Density-matrix bounds for trans-diazene (HNNH) as it twists about N1–N2, (8e, 8o)

The model geometry is planar C2h, with these bond lengths in Å: N1–N2 1.23; N1–H1, N2–H2 1.04. Angle: H1–N1–N2 107°. Dihedral: H1–N1–N2–H2 180°. From there the two halves turn rigidly about N1–N2, until the dihedral H1–N1–N2–H2 is θ = 0°, 30°, 60°, 90°, 120°, 150° and 180°. At each point H is the Coulomb Hamiltonian of 8 electrons in the 8 natural orbitals of a ¹A CASSCF/def2-SVP solution, with 4 inner orbitals (2 a, 2 b) kept full. This finite model is defined by its integrals in double precision, and its lower bounds say nothing about the continuum.

Orbitals at 180° (C2 labels; main atomic weights):
1 (a): σ(N1–N2); N 2p 83%, N 2s 8%
2 (b): mixed; N 2p 58%, H 1s 30%
3 (a): σ(N–H, N–N); N 2p 60%, H 1s 39%
4 (a): π(N1–N2); N 2p 100%
5 (b): π*(N1–N2); N 2p 99%
6 (a): σ*(N–H); H 1s 49%, N 2p 36%
7 (b): σ*(N–H, N–N); N 2s 35%, H 1s 33%
8 (b): σ*(N–H, N–N); N 2p 61%, H 1s 31%

E(θ) is H's lowest singlet eigenvalue, in millihartree (mEh) from −109.907 hartree. The correlation energy will mean its depth below the restricted Hartree–Fock solution of H that is reached from Φ, the closed-shell determinant of these orbitals with most weight in that state. How do the lower bounds hold up along this path, and do MP2 or coupled cluster fall below them?

Energy bounds are rounded outwards (lower ones down, upper ones up), and MP2, CCSD and CCSD(T) energies towards E. The bounds' gaps, and the percentages that follow, come from the printed numbers.

⟨H⟩ is linear in the one- and two-electron density matrices (the moments), so its minimum under conditions that every state obeys is a lower bound, here certified in interval arithmetic. The minimizing moments are called the optimum. With annihilators a, occupations n = a†a and their total N, ⟨B†B⟩ ≥ 0 for any linear combination B of monomials aa (D), a†a† (Q) or a†a (G). For aaa (T1) or a†aa (T2), the three-electron terms cancel in ⟨B†B + BB†⟩ ≥ 0. The moments are spin-invariant, and obey the sum rules ⟨X(N − 8)⟩ = ⟨XS_z⟩ = 0 for X = 1 or a†a.

Full CI gives the trial state Ψ (¹A), which is numerically exact, so the gaps below are the lower bounds' own slack.
θ | natural occupations | weight of Φ | correlation energy | E ≤
0° | 1.98 1.97 1.97 1.92 0.08 0.03 0.03 0.02 | 0.93 | 137 | −122.428
30° | 1.98 1.97 1.97 1.91 0.09 0.03 0.03 0.02 | 0.92 | 138 | −110.277
60° | 1.98 1.97 1.97 1.89 0.11 0.03 0.02 0.02 | 0.91 | 143 | −73.459
90° | 1.98 1.97 1.97 1.74 0.26 0.03 0.03 0.02 | 0.84 | 156 | −12.132
120° | 1.98 1.98 1.97 1.89 0.11 0.03 0.02 0.02 | 0.91 | 143 | −75.786
150° | 1.98 1.98 1.97 1.91 0.09 0.03 0.02 0.02 | 0.92 | 138 | −120.170
180° | 1.98 1.98 1.97 1.92 0.08 0.02 0.02 0.02 | 0.93 | 136 | −135.861

Lower bounds, with each gap as a share of the correlation energy:
θ | DQ | DQG | DQG+T1 | DQG+T1+T2
0° | −1054 (680%) | −133.23 (7.9%) | −125.86 (2.5%) | −122.916 (0.36%)
30° | −1046 (678%) | −121.47 (8.1%) | −113.84 (2.6%) | −110.764 (0.35%)
60° | −1022 (663%) | −85.79 (8.6%) | −77.41 (2.8%) | −73.945 (0.34%)
90° | −1026 (650%) | −29.92 (11%) | −17.69 (3.6%) | −12.667 (0.34%)
120° | −1038 (673%) | −88.87 (9.1%) | −79.77 (2.8%) | −76.265 (0.33%)
150° | −1030 (659%) | −131.88 (8.5%) | −123.69 (2.6%) | −120.643 (0.34%)
180° | −1029 (657%) | −147.19 (8.3%) | −139.24 (2.5%) | −136.333 (0.35%)
mean seconds | 0.3 | 0.5 | 1.2 | 8.3

Next is the DQG optimum, uncertified. An eigenvalue is the least value of a condition's mean square over B with coefficients of norm 1 (– if above −10⁻⁵).
θ | DQG gap | largest difference from Ψ's occupations | T1 eigenvalue | T2 eigenvalue | gap closed by T1
0° | 10.802 | 0.011 | −0.0046 | −0.0073 | 68%
30° | 11.193 | 0.012 | −0.0049 | −0.0077 | 68%
60° | 12.331 | 0.016 | −0.0054 | −0.0086 | 68%
90° | 17.788 | 0.043 | −0.0064 | −0.010 | 69%
120° | 13.084 | 0.018 | −0.0056 | −0.0092 | 70%
150° | 11.71 | 0.012 | −0.0049 | −0.0077 | 70%
180° | 11.329 | 0.011 | −0.0046 | −0.0074 | 70%

At 90°, where the DQG gap is largest in mEh, Ψ has the leading weights |22220000⟩ 0.836, |22202000⟩ 0.116, |21211100⟩ 0.0053 (digits are occupations of that point's natural orbitals, in order). The DQG optimum violates T2, for example on orbitals 2, 3 [σ(N–H)] and 4 [nonbonding]. Take B₁ = a†₃↓a₄↑a₂↑ and B₂ = a†₂↓a₄↑a₃↑ (braces are anticommutators).
rounded mean of | Ψ | DQG
{B₁†, B₁} = n₂↑(1−n₃↓)n₄↑ + (1−n₂↑)n₃↓(1−n₄↑) = n₃↓ − n₂↑n₃↓ + n₂↑n₄↑ − n₃↓n₄↑ | 0.0076 | 0.0064
{B₂†, B₂} = (1−n₂↓)n₃↑n₄↑ + n₂↓(1−n₃↑)(1−n₄↑) | 0.0063 | 0.0058
{B₁†, B₂} = −[n₄↑ + (1−n₄↑)]a†₂↑a†₂↓a₃↓a₃↑ = −a†₂↑a†₂↓a₃↓a₃↑ | −0.0047 | −0.0069
In the last column the cross term's size exceeds the Cauchy–Schwarz limit √(0.0064×0.0058) = 0.0061. For B = B₁ + B₂, ⟨B†B + BB†⟩ = 0.0064 + 0.0058 − 2×0.0069 = −0.0016, against 0.0045 in Ψ. Alone, this 2×2 block gives E ≥ −29.89, closing 0.2% of the gap.

That optimum also violates T1, for example on orbitals 3 [σ(N–H)], 4 [nonbonding] and 5 [π*(N1–N2)]. Take B₁ = a₄↑a₃↓a₃↑ and B₂ = a₅↓a₅↑a₄↑.
rounded mean of | Ψ | DQG
{B₁†, B₁} = n₃↑n₃↓n₄↑ + (1−n₃↑)(1−n₃↓)(1−n₄↑) = 1 − n₃↑ − n₃↓ − n₄↑ + n₃↑n₃↓ + n₃↑n₄↑ + n₃↓n₄↑ | 0.8522 | 0.8360
{B₂†, B₂} = n₄↑n₅↑n₅↓ + (1−n₄↑)(1−n₅↑)(1−n₅↓) | 0.0027 | 0.0012
{B₁†, B₂} = [n₄↑ + (1−n₄↑)]a†₃↑a†₃↓a₅↓a₅↑ = a†₃↑a†₃↓a₅↓a₅↑ | −0.0274 | −0.0448
In the last column the cross term's size exceeds the Cauchy–Schwarz limit √(0.8360×0.0012) = 0.0317. For B = B₁ + 13B₂, ⟨B†B + BB†⟩ = 0.8360 + 169×0.0012 − 26×0.0448 = −0.1260, against 0.5961 in Ψ. Alone, this 2×2 block gives E ≥ −29.90, closing 0.1% of the gap.

At 180°, Ψ has the leading weights |22220000⟩ 0.926, |22202000⟩ 0.030, |12211010⟩ 0.0053. The DQG optimum violates T1, for example on orbitals 2 [mixed], 4 [π(N1–N2)] and 5 [π*(N1–N2)]. Take B₁ = a₄↑a₂↓a₂↑ and B₂ = a₅↓a₅↑a₄↑.
rounded mean of | Ψ | DQG
{B₁†, B₁} = n₂↑n₂↓n₄↑ + (1−n₂↑)(1−n₂↓)(1−n₄↑) = 1 − n₂↑ − n₂↓ − n₄↑ + n₂↑n₂↓ + n₂↑n₄↑ + n₂↓n₄↑ | 0.9440 | 0.9442
{B₂†, B₂} = n₄↑n₅↑n₅↓ + (1−n₄↑)(1−n₅↑)(1−n₅↓) | 0.0005 | 0.0002
{B₁†, B₂} = [n₄↑ + (1−n₄↑)]a†₂↑a†₂↓a₅↓a₅↑ = a†₂↑a†₂↓a₅↓a₅↑ | −0.0119 | −0.0389
In the last column the cross term's size exceeds the Cauchy–Schwarz limit √(0.9442×0.0002) = 0.0137. For B = B₁ + 16B₂, ⟨B†B + BB†⟩ = 0.9442 + 256×0.0002 − 32×0.0389 = −0.2494, against 0.6912 in Ψ. Alone, this 2×2 block gives E ≥ −147.15, closing 0.4% of the gap.

That optimum also violates T2, for example on orbitals 2 [mixed], 4 [π(N1–N2)], 5 [π*(N1–N2)] and 6 [σ*(N–H)]. Take B₁ = a†₂↓a₄↓a₄↑ and B₂ = a†₆↑a₅↑a₄↑.
rounded mean of | Ψ | DQG
{B₁†, B₁} = (1−n₂↓)n₄↑n₄↓ + n₂↓(1−n₄↑)(1−n₄↓) = n₂↓ − n₂↓n₄↑ − n₂↓n₄↓ + n₄↑n₄↓ | 0.0410 | 0.0425
{B₂†, B₂} = n₄↑n₅↑(1−n₆↑) + (1−n₄↑)(1−n₅↑)n₆↑ | 0.0016 | 0.0003
{B₁†, B₂} = [n₄↑ + (1−n₄↑)]a†₄↓a†₆↑a₅↑a₂↓ = a†₄↓a†₆↑a₅↑a₂↓ | 0.0045 | 0.0076
In the last column the cross term's size exceeds the Cauchy–Schwarz limit √(0.0425×0.0003) = 0.0036. For B = B₁ − 4B₂, ⟨B†B + BB†⟩ = 0.0425 + 16×0.0003 − 8×0.0076 = −0.0135, against 0.0306 in Ψ. Alone, this 2×2 block gives E ≥ −147.16, closing 0.3% of the gap.

MP2, CCSD (iterated from the CISD amplitudes) and CCSD(T) are floating-point values for the same H, on the restricted Hartree–Fock solution that Φ relaxes to.
θ | HOMO–LUMO gap (hartree) | MP2 | CCSD | CCSD(T)
0° | 0.76 | −99.5 | −121.46 | −121.74
30° | 0.74 | −86.7 | −109.24 | −109.56
60° | 0.68 | −47.5 | −72.18 | −72.65
90° | 0.49 | 28.8 | −10.1 | −11.17
120° | 0.65 | −49.1 | −74.60 | −74.98
150° | 0.73 | −96.9 | −119.18 | −119.45
180° | 0.76 | −113.6 | −134.92 | −135.17
All the values shown lie above the upper bounds, and so above E.

One point's lower bound and another's upper bound enclose E(90°) − E(180°), which the trial energies put at 123.729.
conditions | at least | at most | width over that
DQG | −29.92 − (−135.861) = 105.941 | −12.132 − (−147.19) = 135.058 | 24%
DQG+T1 | −17.69 − (−135.861) = 118.171 | −12.132 − (−139.24) = 127.108 | 7.2%
DQG+T1+T2 | −12.667 − (−135.861) = 123.194 | −12.132 − (−136.333) = 124.201 | 0.81%
DQG proves that 180° is the lowest of these points in this orbital space, whereas DQ cannot rule out 0°, 30°, 60°, 90°, 120° or 150°.